The hyperfine ground state of a colour centre with 15 nuclei

A spin 1/2, S₁, has H = Σ A S₁·I (model values, MHz) with 1 × ¹⁵N (I = 1/2, A = 30), 3 × ¹³C (I = 1/2, A = 12), 2 × ¹³C (I = 1/2, A = 1), 3 × ¹³C (I = 1/2, A = −2), 3 × ¹³C (I = 1/2, A = −5) and 3 × ¹³C (I = 1/2, A = −10). Bound the lowest energy E₀.

Bounds are rounded outwards (lower ones down, upper ones up), term by term in the sums for δ. Errors come from the printed bounds.

E₀ is at least the sum of the minima of H's parts, and for spins a ≤ b a dot product lies between −a(b+1) and ab. Nucleus by nucleus, E₀ ≥ −30×(1/2)×(1/2 + 1) − 3×12×(1/2)×(1/2 + 1) − 2×1×(1/2)×(1/2 + 1) − 3×2×(1/2)×(1/2) − 3×5×(1/2)×(1/2) − 3×10×(1/2)×(1/2) = −63.75.

Call the groups' total spins S₂ to S₇. A star of bonds has no sign problem, so by Perron–Frobenius the ground state has each at its largest size, K = 1/2 for S₂, 3×1/2 = 3/2 for S₃, 2×1/2 = 1 for S₄, 3×1/2 = 3/2 for S₅, 3×1/2 = 3/2 for S₆ and 3×1/2 = 3/2 for S₇. Lieb–Mattis gives its total spin, S = |1/2 + 3/2 + 1 − 3/2 − 3/2 − 3/2 − 1/2| = 2. The collinear state gives E₀ ≤ −(1/2)×(30×1/2 + 12×3/2 + 1×1 + 2×3/2 + 5×3/2 + 10×3/2) = −29.75, and group by group E₀ ≥ −30×(1/2)×(1/2 + 1) − 12×(1/2)×(3/2 + 1) − 1×(1/2)×(1 + 1) − 2×(1/2)×(3/2) − 5×(1/2)×(3/2) − 10×(1/2)×(3/2) = −51.25.

Slice the couplings into nested layers, each with one coupling to a sum of spins S(…):
  18 S₁·S₂ ≥ −18×(1/2)×(1/2 + 1) = −13.5
  11 S₁·S(2,3) ≥ −11×(1/2)×(2 + 1) = −16.5
  S₁·S(2,3,4) ≥ −1×(1/2)×(3 + 1) = −2
  −2 S₁·S₅ ≥ −2×(1/2)×(3/2) = −1.5
  −5 S₁·S₆ ≥ −5×(1/2)×(3/2) = −3.75
  −10 S₁·S₇ ≥ −10×(1/2)×(3/2) = −7.5
So E₀ ≥ −44.75.

The negative couplings give at least −12.75, and the positive ones can be treated better. For spin 1/2 and A > 0 the ground state has every group up and the central spin down, mixed with single flip-flops. Its energy is −ΣAK/2 − δ, where the secular equation reads δ = Σ A²K/(2ΣAK + 2δ − A). Here 2ΣAK = 68 and A²K = 30²×1/2 = 450, 12²×3/2 = 216, 1²×1 = 1. The right side falls with δ, so upper and lower bounds alternate, starting from half the largest A:
  δ ≤ 15 gives δ ≥ 450/68 + 216/86 + 1/97 ≥ 6.617 + 2.511 + 0.01 = 9.138
  δ ≥ 9.138 gives δ ≤ 450/56.276 + 216/74.276 + 1/85.276 ≤ 8 + 2.91 + 0.02 = 10.93
  δ ≤ 10.93 gives δ ≥ 450/59.86 + 216/77.86 + 1/88.86 ≥ 7.517 + 2.774 + 0.011 = 10.302
  δ ≥ 10.302 gives δ ≤ 450/58.604 + 216/76.604 + 1/87.604 ≤ 7.679 + 2.82 + 0.012 = 10.511
So E₀ ≥ −12.75 − (68/4 + 10.511) = −40.261.

From above, couple spins of sizes a and b to c (a ⊗ b → c), step by step. In a coupled state Sᵢ acts as gᵢS(X) (projection theorem), with g = 1 at first. Joining X to Y adds the energy G times the product S(X)·S(Y), where G = Σ A gᵢgⱼ over the bonds between them:
  Align S(2,3) to 2: g = 1/4 for spin 1/2 and 3/4 for spin 3/2.
  Align S(6,7) to 3: g = 1/2.
  S₁ with S(2,3), 1/2 ⊗ 2 → 3/2: product (3.75 − 0.75 − 6)/2 = −1.5, G = 30×(1/4) + 12×(3/4) = 16.5, energy −24.75; g scales by (0.75 − 1.5)/3.75 = −1/5 and 6/5.
  S(1,2,3) with S(6,7), 3/2 ⊗ 3 → 3/2: product (3.75 − 3.75 − 12)/2 = −6, G = −5×(−1/5)×(1/2) − 10×(−1/5)×(1/2) = 1.5, energy −9; g scales by (3.75 − 6)/3.75 = −3/5 and 8/5.
  S(1,2,3,6,7) with S₅, 3/2 ⊗ 3/2 → 3: product (12 − 3.75 − 3.75)/2 = 2.25, G = −2×(3/25) = −0.24, energy −0.54; g scales by 1/2 and 1/2.
  S(1,2,3,5,6,7) with S₄, 3 ⊗ 1 → 2: product (6 − 12 − 2)/2 = −4, G = 1×(3/50) = 0.06, energy −0.24.
So E₀ ≤ −24.75 − 9 − 0.54 − 0.24 = −34.53, with S = 2.

Diagonalizing 358 states certifies −37.392 ≤ E₀ ≤ −37.391 MHz. Measured from the upper end, and relative to the 7.641 that it gains below the collinear state, the errors are 345% for nuclei, 181% for groups, 96.3% for layers, 38% for δ and 37% for the coupled state. At total Sᶻ = 2, ⟨Sᶻ⟩ ≈ 0.262 for S₁, −0.267 for S₂, −0.928 for S₃, −0.663 for S₄, 1.328 for S₅, 1.192 for S₆ and 1.077 for S₇, which add up to it apart from rounding.